16 spin-polarized electrons on Haldane's sphere at 2l = 41 with Coulomb repulsion in graphene's n = 1 level

N = 16 spin-polarized electrons share the 42 orbitals of one Landau level on a sphere, a finite shell with l = 41/2. That is one flux quantum below the value 2l = (5/2) N + 2 of the conjugate Read–Rezayi ν = 2/5 state. With n_m the number of pairs of angular momentum 2l − m (m odd), and Haldane's pseudopotentials V_m as coefficients,
H = 0.5165 n₁ + 0.3122 n₃ + 0.2419 n₅ + 0.2066 n₇ + 0.1845 n₉ + 0.1691 n₁₁ + 0.1577 n₁₃ + 0.1489 n₁₅ + 0.142 n₁₇ + 0.1364 n₁₉ + 0.1318 n₂₁ + 0.128 n₂₃ + 0.1249 n₂₅ + 0.1223 n₂₇ + 0.1201 n₂₉ + 0.1184 n₃₁ + 0.117 n₃₃ + 0.116 n₃₅ + 0.1152 n₃₇ + 0.1148 n₃₉ + 0.1146 n₄₁.
These are the rounded values for 1/r (in units of e²/εℓ) in graphene's n = 1 level (equal parts of n = 0 and n = 1), with r the chord in magnetic lengths ℓ and radius √20. There is no neutralizing background. Bound the ground-state energy E.

Bounds are rounded outwards (lower ones down, upper ones up), and the certificate's constant down. Gaps come from the printed numbers, and the shares of the excess are rounded to sum to 100%.

The 21 numbers n_m ≥ 0 sum to 120. Spread evenly over the pair states they give 24.891, the mean energy of all 1.7×10¹¹ states. The occupations 100000111110000000000011111110000000001110 of the L_z orbitals give E ≤ 23.142. An unrestricted determinant (0.5 s) gives E ≤ 22.799. Gaps to the best upper bound are given as shares of the 2.092 gained below that mean.

Minimizing ⟨H⟩ over mean n_m, under conditions that every state obeys, bounds E from below. The rank-k density multipole has the square G_k = 16 + 2 Σ R_k(m) n_m ≥ 0, where the 6j symbol in R_k(m) = 42(−1)^m{41/2 41/2 41−m; 41/2 41/2 k} makes it a polynomial in x = (41 − m)(42 − m)/881.5 − 1: R₁ = x, R₂ = (5289 x² + 6 x − 1763)/3520.
With G₁ alone, the minimum 19.048 has n₁₁ = 644/59 and n₁₃ ≈ 109.08, where R₁ ≈ 0.055, −0.079 and G₁ = 0. Dually, with rounded multipliers, every V_m ≥ 0.1644 + 0.0852 R₁, and Σ R_k n_m ≥ −8, so E ≥ 120·0.1644 − 8·0.0852 ≥ 19.046.
With G₁ and G₂ alone, the minimum 20.578 has n₇ ≈ 21.99, n₉ ≈ 68.71 and n₄₁ ≈ 29.30, where R₂ ≈ −0.316, −0.442, 1.000 and G₁ = G₂ = 0. Dually, again with rounded multipliers, every V_m ≥ 0.1816 + 0.1100 R₁ + 0.0429 R₂, so E ≥ 120·0.1816 − 8·0.1529 ≥ 20.568.
With G₁, …, G₃ alone, the minimum 21.501 has n₅ ≈ 34.79, n₇ ≈ 28.00, n₂₃ ≈ 50.07 and n₂₅ ≈ 7.14, where R₃ ≈ −0.434, −0.421, 0.347, 0.213 and G₁ = G₂ = G₃ = 0.
With G₁, …, G₄ alone, the minimum 21.838 has n₃ ≈ 5.07, n₅ ≈ 44.54, n₁₇ ≈ 26.03, n₁₉ ≈ 32.15 and n₄₁ ≈ 12.21, where R₄ ≈ −0.427, −0.316, 0.043, −0.158, 1.000 and G₁ = G₂ = G₃ = G₄ = 0.
Each row gives the bound, and the multipole that its minimum violates most, both from unrounded n_m.
conditions | E ≥ | gap | worst multipole | time
G_k, k ≤ 1 | 19.048 | 179% | G₂ = −102 | 1 ms
G_k, k ≤ 2 | 20.578 | 106% | G₃ = −100 | 1 ms
G_k, k ≤ 3 | 21.501 | 62% | G₄ = −55 | 2 ms
G_k, k ≤ 4 | 21.838 | 46% | G₅ = −41 | 3 ms
G_k, k ≤ 5 | 21.986 | 39% | G₁₆ = −27 | 4 ms
G_k, k ≤ 6 | 21.986 | 39% | G₁₆ = −27 | 5 ms
G_k, k ≤ 8 | 21.986 | 39% | G₁₆ = −27 | 6 ms
G_k, k ≤ 10 | 21.999 | 38% | G₁₈ = −11 | 10 ms
G_k, k ≤ 12 | 21.999 | 38% | G₁₈ = −11 | 20 ms
G_k, k ≤ 16 | 21.999 | 38% | G₁₈ = −11 | 20 ms
G_k, k ≤ 20 | 22.007 | 38% | G₃₂ = −4.4 | 50 ms
G_k, k ≤ 28 | 22.007 | 38% | G₃₂ = −4.4 | 0.1 s
G_k, k ≤ 41 | 22.008 | 38% | all ≥ 0 | 0.1 s
Onsager's choice, subtracting the potential's own multipole expansion, gives 21.517 (gap 61%).

A rounded certificate for the full linear program subtracts
0.0823 G₁ + 0.0564 G₂ + 0.033 G₃ + 0.0148 G₄ + 0.0046 G₅ + 0.0003 G₉ + 0.0008 G₁₆ + 0.0009 G₁₇ + 0.0012 G₁₈ + 0.0008 G₁₉ + 0.0005 G₂₀
from H, leaving the constant −3.129600 and pair energies ≥ 0.209388. So E ≥ 120·0.209388 − 3.129600 ≥ 21.996. The best trial state's excess of 0.803 over that sits, by unrounded values, in n₁ (36%), G₃ (17%), G₂ (15%), G₄ (11%), G₁ (8%) and G₅ (5%), with the other 8% in smaller terms. The unrounded certificate, which isn't printed, proves the stronger 22.008.

For cubic O, O†O + OO† has no three-body part, so it constrains the n_m too. Its positivity for O = a†a†a† (T1: 57 blocks up to 7×7, 0.2 s) gives 22.037 (gap 36%). Adding O = a†a†a (T2: 61 blocks up to 21×21, 0.6 s) gives 22.194 (gap 29%). In all, 22.194 ≤ E ≤ 22.799, with the lower bound from the run with T2, whose own certificate isn't printed.

The mean n_m for m ≤ 19 at each optimum, and the structure factor from all the unrounded n_m (uncertified):
m | x | spread evenly | linear program | + T1, T2 | best trial
1 | 0.86 | 11.29 | 0 | 0.00 | 3.77
3 | 0.68 | 10.73 | 12.49 | 19.88 | 13.57
5 | 0.51 | 10.17 | 29.58 | 12.68 | 14.51
7 | 0.35 | 9.62 | 1.45 | 6.32 | 8.53
9 | 0.20 | 9.06 | 0 | 6.31 | 5.92
11 | 0.06 | 8.50 | 4.82 | 8.93 | 7.52
13 | −0.08 | 7.94 | 7.61 | 10.49 | 9.80
15 | −0.20 | 7.39 | 20.89 | 9.84 | 10.18
17 | −0.32 | 6.83 | 12.02 | 7.80 | 8.56
19 | −0.43 | 6.27 | 5.17 | 5.70 | 6.25
G_k/16 for k = 1, …, 12, linear program: 0, 0, 0, 0, 0, 0.80, 4.19, 0.84, 0, 0.90, 0.49, 1.09.
+ T1, T2: 0.00, 0.03, 0.08, 0.18, 0.33, 0.65, 2.14, 1.68, 1.33, 1.08, 0.87, 0.69.
Best trial: 0.05, 0.13, 0.26, 0.38, 0.51, 0.78, 1.95, 0.97, 0.83, 0.85, 0.82, 0.82.

Adding ⟨H⟩ ≤ 22.799 and extremizing each quantity proves that every ground state has ⟨n₁⟩ ≤ 6.24, 3.39 ≤ ⟨n₃⟩ ≤ 23.20, 2.36 ≤ ⟨G₇⟩ ≤ 48.08 and G₁ ≤ 6.31. As L(L + 1) = 440.75 G₁, its angular momentum is L ≤ 52, out of a possible 208.